Relaxation rate of a birth–death process with self-repressed production

A count n = 0, 1, 2, … rises by one at rate b(n) = 40/(n + 2) (self-repressed production) and falls by one at rate d(n) = 0.02n(n − 1)(n − 2) + 0.25n(n + 2) (three-body loss + recombination with an excess partner). Bound the generator's gap Δ, with no cut-off on n.

Bounds are rounded outwards (lower ones down, upper ones up), and the constant B in Hardy's inequality is rounded up. Percentages come from the printed bounds.

For any observable f, the differences f(n+1) − f(n) decay under a tridiagonal matrix whose row n is −d(n), a(n) = b(n) + d(n+1), −b(n+1). Constants drop out, so its lowest level is Δ. A positive trial vector with successive ratios v(n) gives Chen's Barta-type bound Δ ≥ inf κ(n), κ = a(n) − d(n)/v(n−1) − b(n+1)v(n).
With v = 1, κ = (6n⁴ + 74n³ + 331n² + 639n + 4450)/[100(n + 2)(n + 3)], and runs 89/12, 55/12, 3.87, 3.94, 4.42, 5.16, …. Its least value is at n = 2, so Δ ≥ 3.87.

From π(n+1)/π(n) = b(n)/d(n+1), the equilibrium π runs 0.00055, 0.015, 0.098, 0.254, 0.314, 0.210, 0.083, 0.021, 0.0035, …, with median 4. Hardy's inequality gives Δ ≥ 1/(4B), where B is the largest product of a tail's probability and the resistance Σ1/(πb) between it and the median. From the unrounded π, the largest on each side are 0.3678 × 0.4919 for n ≤ 3 and 0.3185 × 0.4781 for n ≥ 5. So Δ ≥ 1/(4 × 0.181) ≥ 1.38.

To force κ ≥ x, take p(n) = b(n+1)v(n) from the pivots p(n) = a(n) − x − b(n)d(n)/p(n−1):
n | b | d | a | p at x = 4.3, rounded down | at 4.5, up
0 | 20 | 0 | 20.75 | 16.4 | 16.3
1 | 40/3 | 0.75 | 46/3 | 10.4 | 10.3
2 | 10 | 2 | 13.87 | 7.64 | 7.43
3 | 8 | 3.87 | 14.48 | 6.12 | 5.82
4 | 20/3 | 6.48 | 997/60 | 5.25 | 4.7
5 | 40/7 | 9.95 | 704/35 | 4.98 | 3.52
6 | 5 | 14.4 | 24.95 | 6.19 | −0.00454
7 | 40/9 | 19.95 | 7012/225 | – | –
As p(6) ≥ b(7), continue with v = 1. Then κ(7 + j) − 4.3 ≥ (6j⁴ + 242j³ + 3219j² + 16213j + 26230)/[100(j + 9)(j + 10)] ≥ 0, so Δ ≥ 4.3. The pivot −0.00454 shows that a finite block has a level at or below 4.5, so Δ ≤ 4.5.

The same two tests, with x optimized:
pivots kept | tail v | Δ ≥ | Δ ≤ | width over the best upper bound | seconds
2 | 1 | 3.86 | 13.9 | 228% | 0.1
3 | 1 | 3.94 | 9.67 | 130% | 0.1
5 | 1 | 4.14 | 5.54 | 32% | 0.1
6 | 1 | 4.304 | 4.79 | 11% | 0.1
8 | 1 | 4.3968 | 4.415 | 0.41% | 0.1
9 | 1 | 4.39967 | 4.4016 | 0.044% | 0.1
11 | 1 | 4.39997 | 4.39999 | <0.001% | 0.1

So 4.39997 ≤ Δ ≤ 4.39999, a width of under 0.001% of the upper bound. Hardy reaches 31% of that bound, and v = 1 reaches 88%. The test function n has ⟨b⟩/Var n ≈ 7.04/1.59, about 1.01 times that bound (uncertified).